Lattice gas on the hyperkagome lattice, with V₁, V₂ and V₂′

The infinite hyperkagome lattice has sites (1,−1,−1), (2,0,−1), (−1,1,−1), (1,0,0), (0,1,0), (−1,2,0), (−1,−1,1), (0,0,1), (2,2,1), (0,−1,2), (2,1,2), (1,2,2), repeated with periods (4,0,0), (0,4,0) and (0,0,4), with metric R² = x² + y² + z². Each site has an occupation n = 0 or 1, and H = Σ V nᵢnⱼ, counting each pair once, with couplings labelled by symmetry class.

class | R² | example | pairs per site
1 | 2 | (1,0,0) to (0,1,0) | 2
2 | 6 | (2,0,−1) to (0,1,0) | 2
2′ | 6 | (1,0,0) to (−1,−1,1) | 1

Bound the least energy per site E₀ at each density θ from 0 to 1/2, for (V₁, V₂, V₂′) = (12, −2, 5) and (12, 5, 7).

With spatial averages θ = ⟨n⟩ and P = ⟨nᵢnⱼ⟩, the energy per site is E = 2V₁P₁ + 2V₂P₂ + V₂′P₂′. An inequality that holds in every state of a small cluster can be averaged over all the cluster's symmetry images. That makes it a linear constraint on these moments in any configuration, periodic or not. Below, a, b, c, … are the values on a cluster's sites, in order, and brackets give the classes of their pairs. Coexisting domains of two structures attain the chord between their points (θ, E). Kanamori's method proves a chord to be E₀ by writing E minus the chord as a sum of nonnegative terms.

For (12, −2, 5), E = 24P₁ − 4P₂ + 5P₂′. A search of periodic cells suggests these structures, with moments (θ, P₁, P₂, P₂′):
I: the empty lattice; (0, 0, 0, 0); E = 0
II: particles only where 2x + y ≡ 2, 3 mod 4 (12-site cell, space group P4₁2₁2); (1/3, 0, 1/3, 0); E = −4/3
III: vacancies only where x + 2y ≡ 0, 3 mod 4 (12-site cell, space group P4₁2₁2); (2/3, 1/3, 2/3, 1/3); E = 7

On the pair a (2,0,−1), b (0,1,0) [in class 2], L₁ = ⟨b(1−a)⟩ = θ − P₂ ≥ 0.
Chord I–II is exact, as E + 4θ = 4L₁ + 24P₁ + 5P₂′ ≥ 0.
On the triangle a (1,−1,−1), b (1,0,0), c (0,1,0) [ab, bc in class 1; ac in 2′], the integer N = a+b+c has ⟨N⟩ = 3θ and ⟨N²⟩ = 3θ + 4P₁ + 2P₂′, so (N−1)(N−2) ≥ 0 gives L₂ = 1 − 3θ + 2P₁ + P₂′ ≥ 0.
On (1,0,0), (0,1,0), (0,0,1) [all pairs in class 1], (a+b+c−1)(a+b+c−2) ≥ 0 gives L₃ = 1 − 3θ + 3P₁ ≥ 0.
Chord II–III is exact, as E − (25θ − 29/3) = 4L₁ + 5L₂ + (14/3)L₃ ≥ 0.

So at chemical potential μ the ground state has θ = 1/3 for −4 < μ < 25. A linear program at fixed θ also bounds E₀, starting from the range that the one-site moment leaves each term alone (Fréchet's inequalities). At the θ of II these already give E₀ ≥ −4/3, which it attains. The L add nothing there.

For (12, 5, 7), E = 24P₁ + 10P₂ + 7P₂′. The candidates are:
I: θ = 0, E = 0
IV: particles only where x + y − z ≡ 3 mod 4 (12-site cell, space group R32); (1/4, 0, 0, 0); E = 0
V: particles only at (2,0,−1), (1,0,0), (0,0,1), (−2,2,1), (2,2,1), (−1,3,1), (2,1,2), (2,0,3), (0,0,5), with periods (4,4,0), (4,0,4), (0,4,4) (24-site cell, space group R32); (3/8, 1/8, 0, 0); E = 3
VI: particles only at (1,0,−12), (3,2,−12), (3,3,−11), (2,0,−9), (3,1,−9), (1,3,−9), (3,3,−7), (2,1,−6), (0,3,−6), (3,1,−5), (1,3,−5), (0,1,−4), (2,1,−2), (1,2,−2), (0,3,−2), (0,1,0), (0,0,1), (2,2,1), (2,1,2), (0,3,2), (2,0,3), (0,0,5), (2,2,5), (3,3,5), (2,0,7), (1,0,8), (3,2,8), (0,0,9), (2,2,9), (1,2,10), (1,0,12), (0,1,12), (3,2,12), (1,2,14), (3,1,15), (1,3,15), with periods (4,0,0), (0,4,0), (0,0,28) (84-site cell, space group P4₃2₁2); (3/7, 1/7, 1/21, 2/21); E = 32/7
VII: particles only where z ≡ 0 mod 2 (12-site cell, space group C222₁); (1/2, 1/6, 1/6, 1/6); E = 41/6

Chord I–IV is exact, as E = 24P₁ + 10P₂ + 7P₂′ ≥ 0.
On the tetrahedron a (1,0,0), b (0,1,0), c (−1,−1,1), d (0,0,1) [ab, ad, bd, cd in 1; bc in 2; ac in 2′], N = a+b+c+d has ⟨N⟩ = 4θ and ⟨N²⟩ = 4θ + 8P₁ + 2P₂ + 2P₂′, so (N−1)(N−2) ≥ 0 gives L₄ = 1 − 4θ + 4P₁ + P₂ + P₂′ ≥ 0.
Chord IV–V is exact, as E − (24θ − 6) = 6L₄ + 4P₂ + P₂′ ≥ 0.
On (1,0,0), (0,1,0), (−1,−1,1) [ab in 1; bc in 2; ac in 2′], (a+b+c−1)(a+b+c−2) ≥ 0 gives L₅ = 1 − 3θ + P₁ + P₂ + P₂′ ≥ 0.
On a (2,1,−2), b (1,−1,−1), c (2,0,−1), d (3,1,−1), e (1,0,0), f (0,1,0), g (4,1,0), k (3,2,0), l (0,0,1), m (2,2,1), o (3,3,1), p (2,1,2), r (1,2,2), add these lines, whose means follow the arrows:
  −2(a + f + g + p) − 3(b + c + k + o) − 4(d + e + m) → −32θ
  2(bc + ko) + ac + ad + be + cd + ce + dg + dk + ef + fl + gk + km + mo + mp + pr → 18P₁
  3(de + dm) + 2(cf + kp) + ab + ak + bl + cg + go + or → 16P₂
  2(bf + op) + ae + gm → 6P₂′
  2em − (fr + lp) → 0, in a further class 2‴, with R² = 6
Over 2¹³ states the least sum is −10, so L₆ = 5 − 16θ + 9P₁ + 8P₂ + 3P₂′ ≥ 0.
Chord V–VI is not proved: E − ((88/3)θ − 121/15) = (23/5)L₄ + (4/5)L₅ + (8/15)L₆ + (1/3)P₂ ≥ 0 falls 1/15 short, at moments (2/5, 2/15, 0, 1/15) for which no structure was found.
On (2,0,−1), (1,0,0), (0,1,0) [ab, bc in 1; ac in 2], (a+b+c−1)(a+b+c−2) ≥ 0 gives L₇ = 1 − 3θ + 2P₁ + P₂ ≥ 0.
On the sites of L₆, add:
  −(l + r) − 2(a + g) − 3(f + p) − 4(b + c + d + k + o) − 6(e + m) → −44θ
  2(bc + be + ce + ef + km + ko + mo + mp) + ac + ad + cd + dg + dk + el + fl + gk + mr + pr → 26P₁
  3(de + dm) + 2(bl + cf + kp + or) + ab + ak + cg + go → 18P₂
  2(bf + op) + ae + gm → 6P₂′
  2em − (fr + lp) → 0, in class 2‴
Over 2¹³ states the least sum is −14, so L₈ = 7 − 22θ + 13P₁ + 9P₂ + 3P₂′ ≥ 0.
Chord VI–VII is not proved: E − ((95/3)θ − 118/13) = (155/39)L₄ + (64/39)L₅ + (3/13)L₇ + (6/13)L₈ ≥ 0 falls 1/13 short, at moments (6/13, 2/13, 1/13, 2/13) for which no structure was found.
So θ = 1/4 for 0 < μ < 24. This leaves out the structures next to an unproved chord. At θ = 1/2 the linear program's bound, with Fréchet's inequalities always kept, drops from 41/6 to 147/22 without L₅ and 27/4 without L₇. No other single L matters there.

The searches whose results were kept took 0.6 s.